Combining N-representability conditions on a budget: one C–F σ bond and two C–O π bonds of the cation O=[C+]F with its O–C bond stretched to 1.30 Å

The cation CFO⁺ (SMILES O=[C+]F), with its O–C bond stretched from 1.10 to 1.30 Å. It lies along z. Bond lengths in Å: C–F 1.20. We keep 6 electrons in 6 atom-centred combinations of RHF/6-31G orbitals, and freeze the other 16. They are 1 = sp(C→F), 2 = sp(F→C), 3 = px(O), 4 = px(C), 5 = py(O), 6 = py(C).

H = Σ h_pq E_pq + ½ Σ (pq|rs)(E_pq E_rs − δ_qr E_ps), where E_pq = a_p†a_q + b_p†b_q, and a and b annihilate up and down electrons. Our bounds are for this finite model, defined by these rounded integrals, with h_pq = h_qp, (pq|rs) = (qp|rs) = (rs|pq) and all others zero. All energies are in millihartree.
h11 = −3135, h22 = −3468, h33 = −3334, h44 = −2949, h55 = −3334, h66 = −2949, h12 = −783, h34 = −99, h56 = −99
(11|11) = 789, (11|22) = 619, (11|33) = 307, (11|44) = 619, (11|55) = 307, (11|66) = 619, (22|22) = 1231, (22|33) = 237, (22|44) = 481, (22|55) = 237, (22|66) = 481, (33|33) = 828, (33|44) = 348, (33|55) = 744, (33|66) = 342, (44|44) = 630, (44|55) = 342, (44|66) = 568, (55|55) = 828, (55|66) = 348, (66|66) = 630
(12|12) = 20, (13|13) = 1, (14|14) = 68, (15|15) = 1, (16|16) = 68, (23|23) = 2, (24|24) = 7, (25|25) = 2, (26|26) = 7, (34|34) = 4, (35|35) = 42, (36|36) = 1, (45|45) = 1, (46|46) = 31, (56|56) = 4
(11|12) = 52, (11|34) = −11, (11|56) = −11, (22|12) = 3, (22|34) = −28, (22|56) = −28, (33|34) = −6, (33|56) = −5, (44|12) = 20, (44|34) = −1, (44|56) = −2, (55|34) = −5, (55|56) = −6, (66|12) = 20, (66|34) = −2, (66|56) = −1
(13|14) = −4, (13|23) = −1, (14|23) = 2, (15|16) = −4, (15|25) = −1, (16|25) = 2, (23|24) = −3, (25|26) = −3, (34|56) = 3, (35|46) = 3, (36|45) = 1

What is the best lower bound on the energy E of the lowest singlet that we can find, if the conditions that we add to P, Q and G may cost 800 in all? The variational 2-RDM (two-electron reduced density matrix) lower bound, or bootstrap, is a semidefinite program. Its unknowns are the one- and two-body moments (expectation values), and it minimizes ⟨H⟩ under conditions that the true state meets. The moments that it finds, the minimizer, need not be those of any state. They can be taken real, and averaged over spin rotations and the changes of orbitals' signs that leave H unchanged. We start with the sum rules ⟨N⟩ = 6, ⟨E_pq N⟩ = 6⟨E_pq⟩ and ⟨S²⟩ = 0, and with ⟨O†O⟩ ≥ 0 for every O that removes two electrons (the P condition), adds two (Q) or moves one (G).

For orbital 1, say, α1 = a1†a1, β1 = b1†b1, α1′ = 1 − α1, n1 = E11, q1 = n1 − 1, and S1 is its spin. A configuration lists the number of electrons in each orbital. The upper bound comes from a truncated configuration-interaction (CI) trial state, here CI with a fixed number of electrons in each group of orbitals (2 in {1,2}, 2 in {3,4}, 2 in {5,6}), at −14627.238. Its main configurations, with their weights rounded down, are 111120 16.3%, 112011 16.3%, 021120 11.7%, 022011 11.7%, 111111 9.0%, 021111 6.9%. We build several such states with the help of full CI, which is affordable here, and pick one with a small error. Full CI also guides the search, by showing how much is left to gain. Numbers are computed in floating point unless they are called proved. Proved bounds are rounded outwards. Unproved energies and gains can be off by 1 in their last digit, as we round them so that they add up. Working uses the printed numbers, an expectation value given without working uses the unrounded moments, and a 0 may be a small number rounded.

P, Q and G give −14633.188, which leaves a gap of 5.950. We show a few of the moments, rounded, in units of 10⁻⁴. We mostly pick ones that differ a lot from the trial state's, or that a test below depends on.
moment | meaning | trial state | minimizer
q1q4 | excess electrons in sp(C→F) times excess electrons in px(C) | 1182 | 1139
q1q6 | excess electrons in sp(C→F) times excess electrons in py(C) | 1182 | 1139
S1·S3 | spin correlation of sp(C→F) and px(O) | −74 | −143
S1·S4 | spin correlation of sp(C→F) and px(C) | 72 | 143
S1·S6 | spin correlation of sp(C→F) and py(C) | 72 | 143
E41² | a pair from sp(C→F) to px(C) | 0 | −83
E61² | a pair from sp(C→F) to py(C) | 0 | −83
Against the trial state, the minimizer changes the terms of H that move no electrons by −8.71. Among the others, it saves most on moving a pair from sp(C→F) to px(C) (−0.56), then a pair from sp(C→F) to py(C) (−0.56), then a pair from px(O) to py(O) (−0.35).

Erdahl's T1 condition is ⟨O†O + OO†⟩ ≥ 0 for any sum O of products of three annihilators. The three-body terms cancel. T2 is like T1, but for products of a creator followed by two annihilators. The negative eigenvalues of the whole T1 matrix, over spin orbitals, add up to −416 in those units, with most weight on products of the orbitals 124 (7%), 126 (7%), 123 (5%) and 125 (5%). Those of T2 add up to −2189, led by 4†34 (3%), 6†56 (3%), 2†12 (3%) and 1†12 (3%).

To find the numbered tests, we scan thousands of simple inequalities at the minimizer, and pick a few that it breaks, favouring short ones with a large estimated gain.

(1) This tests the amplitude for moving two electrons from sp(C→F) and px(O) to sp(F→C) and px(C) with the T1 operators u = a1a2b4, v = a1b1a3 and w = b1a2a4, writing (u,v) for ⟨u†v + vu†⟩.
(u,u) = ⟨α1α2β4 + α1′α2′β4′⟩ = ⟨1 − α1 − α2 − β4 + α1α2 + α1β4 + α2β4⟩ = −2, which is already impossible
(v,v) = ⟨α1β1α3 + α1′β1′α3′⟩ = ⟨1 − α1 − β1 − α3 + α1β1 + α1α3 + β1α3⟩ = 1820
(w,w) = ⟨β1α2α4 + β1′α2′α4′⟩ = ⟨1 − β1 − α2 − α4 + β1α2 + β1α4 + α2α4⟩ = 2516
(u,v) = ⟨−a2†b4†b1a3⟩ = −51
(u,w) = ⟨−a1†b4†b1a4⟩ = 95
(v,w) = ⟨−a2†a4†a3a1⟩ = −1938
For O = 11u − v − w, (O,O) = 121(−2) + 1820 + 2516 − 22(−51) − 22(95) + 2(−1938) = −750, which is impossible. The trial state gives 401.

(2) This tests the amplitude for moving two electrons from sp(C→F) and py(O) to sp(F→C) and py(C) with the T1 operators u = a1a2b6, v = a1b1a5 and w = a1b2a6.
(u,u) = ⟨α1α2β6 + α1′α2′β6′⟩ = ⟨1 − α1 − α2 − β6 + α1α2 + α1β6 + α2β6⟩ = −2, which is already impossible
(v,v) = ⟨α1β1α5 + α1′β1′α5′⟩ = ⟨1 − α1 − β1 − α5 + α1β1 + α1α5 + β1α5⟩ = 1820
(w,w) = ⟨α1β2α6 + α1′β2′α6′⟩ = ⟨1 − α1 − β2 − α6 + α1β2 + α1α6 + β2α6⟩ = 2704
(u,v) = ⟨−a2†b6†b1a5⟩ = −51
(u,w) = ⟨−a2†b6†b2a6⟩ = −93
(v,w) = ⟨a6†b2†b1a5⟩ = 1989
For O = 12u − v + w, (O,O) = 144(−2) + 1820 + 2704 − 24(−51) + 24(−93) − 2(1989) = −750, which is impossible. The trial state gives 422.

T2′ extends T2 by letting each of its two squares add its own single annihilators, on any of the same orbitals, to O. Braces limit O to some orbitals. Three sets in braces give the orbitals for each of O's three factors.
A condition's cost is its number of Lagrange multipliers: one for an equation or inequality, and r(r + 1)/2 for each spin block with r rows, which makes 2034 for P, Q and G. Its least eigenvalue is that of its matrix at the current minimizer, in the moments' units, with a row for each distinct product of operators. Its gain is the rise in the bound when we add it and solve again.
These are the candidates, each tried on its own. Some come from the tests. The others are of types drawn at random, with any orbitals picked from many choices for a large estimated gain, at this minimizer or at the one with another candidate added.
condition | cost | least eigenvalue | gain
(a) (2) with any coefficients | 6 | −5.8 | 0.082
(b) T1 on {1}{1,2}{3,4} | 24 | −14 | 0.352
(c) T2′ on {3,4} | 81 | 0.95 | 0.000
(d) T2′ on {3,5}†{1,2}{1,2} | 139 | −7.3 | 0.470
(e) T2 on {1,2}†{1,2}{3,5} | 172 | −10 | 0.526
(f) T2 on {2,4,6}†{1}{2,4,6} | 216 | −8.8 | 0.637
(g) T1 on {1,2,4,6} | 220 | −11 | 0.972
(h) T2 on {1,2}†{3,4,6}{4,5,6} | 484 | −19 | 0.457

Do the gains add? We try some pairs.
conditions | cost | sum of their gains | gain together
(a) and (d) | 145 | 0.552 | 0.470
(a) and (f) | 222 | 0.719 | 0.643
(b) and (d) | 163 | 0.822 | 0.549
(b) and (e) | 196 | 0.878 | 0.726
(b) and (f) | 240 | 0.989 | 0.776
(b) and (g) | 244 | 1.324 | 1.102
(c) and (d) | 220 | 0.470 | 0.470
(c) and (e) | 253 | 0.526 | 0.526
(c) and (g) | 301 | 0.972 | 0.972
(d) and (h) | 623 | 0.927 | 0.745
(e) and (f) | 388 | 1.163 | 0.705
(e) and (g) | 392 | 1.498 | 1.100
Of these pairs, (e) and (f) overlap most, by 0.458. No pair gains much more than its parts.

These are all the combinations that fit the budget and leave no room for another candidate.
conditions | cost | sum of their gains | gain together
(a), (b), (c), (d), (e) and (f) | 638 | 2.067 | 0.959
(a), (b), (c), (d), (e) and (g) | 642 | 2.402 | 1.230
(a), (b), (c), (d), (f) and (g) | 686 | 2.513 | 1.168
(a), (b), (c), (d) and (h) | 734 | 1.361 | 1.195
(a), (b), (c), (e), (f) and (g) | 719 | 2.569 | 1.230
(a), (b), (c), (e) and (h) | 767 | 1.417 | 1.207
(a), (b), (d), (e), (f) and (g) | 777 | 3.039 | 1.230
(a), (b), (f) and (h) | 730 | 1.528 | 1.193
(a), (b), (g) and (h) | 734 | 1.863 | 1.364
(a), (c), (f) and (h) | 787 | 1.176 | 0.956
(a), (c), (g) and (h) | 791 | 1.511 | 1.258
(d), (e) and (h) | 795 | 1.453 | 0.891
We keep (a), (b), (g) and (h). Adding up the separate gains would have chosen (a), (b), (d), (e), (f) and (g), and lost 0.134.

The gap is now 4.586. What is still wrong with the minimizer?
moment | meaning | trial state | minimizer
S2·S5 | spin correlation of sp(F→C) and py(O) | 72 | 106
S3·S6 | spin correlation of px(O) and py(C) | −136 | −187
S4·S5 | spin correlation of px(C) and py(O) | −136 | −187
E61² | a pair from sp(C→F) to py(C) | 0 | −96
E25E62 | electrons from py(O) to sp(F→C) and from sp(F→C) to py(C) | −5112 | −5069
Against the trial state, the minimizer changes the terms of H that move no electrons by −6.63. Among the others, it saves most on moving a pair from sp(C→F) to py(C) (−0.65), then a pair from sp(C→F) to px(C) (−0.65), then a pair from px(O) to py(O) (−0.20).

The negative eigenvalues of T1 add up to −279, led by 345 (6%), 356 (5%), 334 (5%) and 456 (5%). Those of T2 add up to −1421, led by 6†56 (4%), 4†34 (3%), 3†12 (3%) and 5†12 (3%).

(3) This tests the amplitude for moving an electron from py(O) to py(C) with the T1 operators u = a1a2b5, v = a1a2b6 and w = a1b2a5.
(u,u) = ⟨α1α2β5 + α1′α2′β5′⟩ = ⟨1 − α1 − α2 − β5 + α1α2 + α1β5 + α2β5⟩ = 3
(v,v) = ⟨α1α2β6 + α1′α2′β6′⟩ = ⟨1 − α1 − α2 − β6 + α1α2 + α1β6 + α2β6⟩ = 3
(w,w) = ⟨α1β2α5 + α1′β2′α5′⟩ = ⟨1 − α1 − β2 − α5 + α1β2 + α1α5 + β2α5⟩ = 2527
(u,v) = ⟨−b6†b5 + b6†b5α1 + b6†b5α2⟩ = 3
(u,w) = ⟨−a2†b5†b2a5⟩ = 71
(v,w) = ⟨−a2†b6†b2a5⟩ = −32
For O = 20u − 18v − w, (O,O) = 400(3) + 324(3) + 2527 − 720(3) − 40(71) + 36(−32) = −1453, which is impossible. The trial state gives 1744.

Leaving out each addition in turn would lose 0.015, 0.106, 0.243 and 0.252. For comparison, P, Q and G would leave 3.514 with all of T1 at a cost of 2695, or 1.057 with all of T2′ at a cost of 30201.

For the conditions that we kept, the Lagrange multipliers write H as a constant plus terms with nonnegative expectation values (a sum-of-squares certificate, too long to print). Rounding them and the trial state, checking in exact arithmetic and rounding the result outwards proves −14631.825 ≤ E ≤ −14627.238.
Evaluating the certificate in the trial state shows where the remaining gap is, rounded so as to add up: 0.259 in P, 0.257 in Q, 2.881 in G, 0.135 in (2) with any coefficients, 0.116 in T1 on {1}{1,2}{3,4}, 0.538 in T1 on {1,2,4,6} and 0.400 in T2 on {1,2}†{3,4,6}{4,5,6}. Full CI gives −14627.818, so 0.580 of the gap is the trial state's own error.